Handy–Bessis bounds for a symmetric top in the potential 6 cos θ + 30 cos⁶θ, with M = 1 and K = −2

A symmetric top, whose axis is at an angle θ to a field, has H = J² + V with V = 6 cos θ + 30 cos⁶θ. Energies are in units of the rotational constant B, and leave out the constant (A − B)K². The angular momentum is M = 1 about the field and K = −2 about the axis, and J is not truncated. Bound the lowest level of this sector, E₀.

Bounds, including derived ones, are rounded outwards (lower ones down, upper ones up). Widths and widening factors come from the printed numbers.

Let z = cos θ, with a prime for d/dz. The lowest state has no node, so μₜ = ∫zᵗ Gψ dz, with G = (1 − z)^(3/2) (1 + z)^(1/2), are the moments of a positive measure. For a test function Gh, (H − E)Gh = GR with
  R = (z² − 1)h″ + (6z + 2)h′ + (30z⁶ + 6z + 6 − E)h.
At E = E₀, ∫GRψ dz = 0. Taking h = zᵗ gives
  30μₜ₊₆ + 6μₜ₊₁ + [(t + 2)(t + 3) − E]μₜ + 2tμₜ₋₁ − t(t − 1)μₜ₋₂ = 0
With μ₀ = 1, in terms of E, μ₁, μ₂, μ₃ and μ₄,
  μ₆ = (−6 + E − 6μ₁)/30
  μ₇ = (−2 − 12μ₁ + Eμ₁ − 6μ₂)/30
  μ₈ = (2 − 4μ₁ − 20μ₂ + Eμ₂ − 6μ₃)/30
  μ₉ = (6μ₁ − 6μ₂ − 30μ₃ + Eμ₃ − 6μ₄)/30

Their Hankel matrix must be positive, also when weighted by 1 − z². For instance,
  μ₄μ₆ − μ₅² = (−6μ₄ + Eμ₄ − 6μ₁μ₄ − 30μ₅²)/30 ≥ 0
  μ₆μ₈ − μ₇² = (−16 + 2E − 36μ₁ + 96μ₂ − 26Eμ₂ + E²μ₂ + 36μ₃ − 6Eμ₃ − 120μ₁² + 24Eμ₁² − E²μ₁² − 24μ₁μ₂ + 6Eμ₁μ₂ + 36μ₁μ₃ − 36μ₂²)/900 ≥ 0
Where that fails, some h has R > 0, which the integral above forbids at E₀. At E = 3,
  h = 1
  h′ = 0
  h″ = 0
  R = 30z⁶ + 6z + 3
R is positive for −1 < z < 1, with minimum 0.47 at z ≈ −0.506. As h > 0 too, the local energy E + R/h exceeds E, and E₀ > 3 (Barta).
At E = 5.3,
  h = z⁶ + z⁵ − 2z⁴ + z³ − 0.5z² − 1.64z + 3.4
  h′ = 6z⁵ + 5z⁴ − 8z³ + 3z² − z − 1.64
  h″ = 30z⁴ + 20z³ − 24z² + 6z − 1
  R = 30z¹² + 30z¹¹ − 60z¹⁰ + 30z⁹ − 15z⁸ − 43.2z⁷ + 174.7z⁶ + 50.7z⁵ − 87.4z⁴ − 14.3z³ + 12.81z² + 1.412z + 0.1
R is positive for −1 < z < 1, with minimum 0.061 at z ≈ −0.577. Also h > 0, so E₀ > 5.3.
At E = 8,
  h = z² + 0.4z − 0.8
  h′ = 2z + 0.4
  h″ = 2
  R = 30z⁸ + 12z⁷ − 24z⁶ + 6z³ + 14.4z² + 0.8z + 0.4
R is positive for −1 < z < 1, with minimum 0.39 at z ≈ −0.0283. Here h changes sign at z ≈ 0.717. Kept only where h < 0, so that hR < 0, the test function is a trial state of energy below E, so E₀ < 8.
At E = 5.7,
  h = z⁴ − 0.5z³ + 0.4z² + 0.76z − 1.53
  h′ = 4z³ − 1.5z² + 0.8z + 0.76
  h″ = 12z² − 3z + 0.8
  R = 30z¹⁰ − 15z⁹ + 12z⁸ + 22.8z⁷ − 45.9z⁶ + 6z⁵ + 33.3z⁴ − 1.75z³ − 4.72z² + 0.208z + 0.261
R is positive for −1 < z < 1, with minimum 0.039 at z ≈ −0.297. Here h changes sign at z ≈ 0.967, so E₀ < 5.7.
The table has the best bounds found as more moments are used, each with an exactly checked h. Diagonalization guides the search for E. The interval's width is relative to the first excitation energy in this sector, E₁ − E₀ ≈ 8.60.

moments up to | matrix size | E₀ | width | seconds
z⁶ | 4 | [3.4, 42.1] | 4.5 | 0.04
z⁸ | 5 | [3.9, 7.4] | 0.41 | 0.04
z¹⁰ | 6 | [5.23, 5.67] | 0.051 | 0.05
z¹² | 7 | [5.34, 5.64] | 0.035 | 0.05
z¹⁴ | 8 | [5.505, 5.525] | 0.0023 | 0.06
z¹⁶ | 9 | [5.5098, 5.5182] | 9.8×10⁻⁴ | 0.07
z²⁰ | 11 | [5.51333, 5.513437] | 1.2×10⁻⁵ | 0.1
z²⁴ | 13 | [5.51339615, 5.51339680] | 7.6×10⁻⁸ | 0.2

With moments up to z¹⁰: leaving out the matrix weighted by 1 − z² widens the interval to [4.5, 5.67], by a factor of 2.7.

E₀ is concave in the coefficient of z in V, with slope ⟨z⟩. The same method gives E₀ ≥ 5.8382842 at 5 and E₀ ≥ 5.1671822 at 7. The chords to E₀ ≤ 5.51339680 at 6 put ⟨z⟩ in [−0.347, −0.324], and diagonalization gives −0.336.

Perturbation theory about the free top multiplies its lowest state by 1 + h₁ + h₂ + …, with
  h₁ = (−365z − 345z² + 175z³ − 315z⁴ + 84z⁵ − 350z⁶)/770
Its partial sums, of the terms as rounded, compare with the best bounds on E₀ as follows.

order | energy term | sum | (sum − nearer bound)/(E₁ − E₀)
0 and 1 | 458/77 ≈ 5.9481 | 5.9481 | 0.051
2 | ≈ −0.6289 | 5.3192 | −0.023
3 | ≈ 0.3010 | 5.6202 | 0.012
4 | ≈ −0.1684 | 5.4518 | −0.0072
5 | ≈ 0.0960 | 5.5478 | 0.0040
6 | ≈ −0.0518 | 5.4960 | −0.0020

Let E* be the lowest level for M = 2. With test functions (1 − z)² h,
  R = (z² − 1)h″ + (6z + 4)h′ + (30z⁶ + 6z + 6 − E)h
  30μₜ₊₆ + 6μₜ₊₁ + [(t + 2)(t + 3) − E]μₜ + 4tμₜ₋₁ − t(t − 1)μₜ₋₂ = 0
  μ₆ = (−6 + E − 6μ₁)/30
  μ₇ = (−4 − 12μ₁ + Eμ₁ − 6μ₂)/30
  μ₈ = (2 − 8μ₁ − 20μ₂ + Eμ₂ − 6μ₃)/30
At E = 6.93,
  h = z⁶ + z⁵ − 0.1z⁴ + 0.34z³ − 0.46z² + 0.06z + 1.087
  h′ = 6z⁵ + 5z⁴ − 0.4z³ + 1.02z² − 0.92z + 0.06
  h″ = 30z⁴ + 20z³ − 1.2z² + 2.04z − 0.92
  R = 30z¹² + 30z¹¹ − 3z¹⁰ + 10.2z⁹ − 13.8z⁸ + 7.8z⁷ + 103.68z⁶ + 72.47z⁵ − 11.467z⁴ − 16.5162z³ − 0.3722z² + 1.1062z + 0.14909
R is positive for −1 < z < 1, with minimum 0.0057 at z ≈ −0.667. Also h > 0, so E* > 6.93.
At E = 7.2,
  h = −z⁶ + 2z⁴ + 0.8z³ + 1.5z² + 0.3z − 1.57
  h′ = −6z⁵ + 8z³ + 2.4z² + 3z + 0.3
  h″ = −30z⁴ + 24z² + 4.8z + 3
  R = −30z¹² + 60z¹⁰ + 24z⁹ + 45z⁸ + 3z⁷ − 111.9z⁶ − 12z⁵ + 104.4z⁴ + 59.24z³ + 6.6z² − 0.78z + 0.084
R is positive for −1 < z < 1, with minimum 0.011 at z ≈ −0.444. Here h changes sign at z ≈ 0.698, so E* < 7.2.
Moments up to z²⁴ put E* in [7.0166510, 7.0166545], and E* − E₀ in [1.50325420, 1.50325835].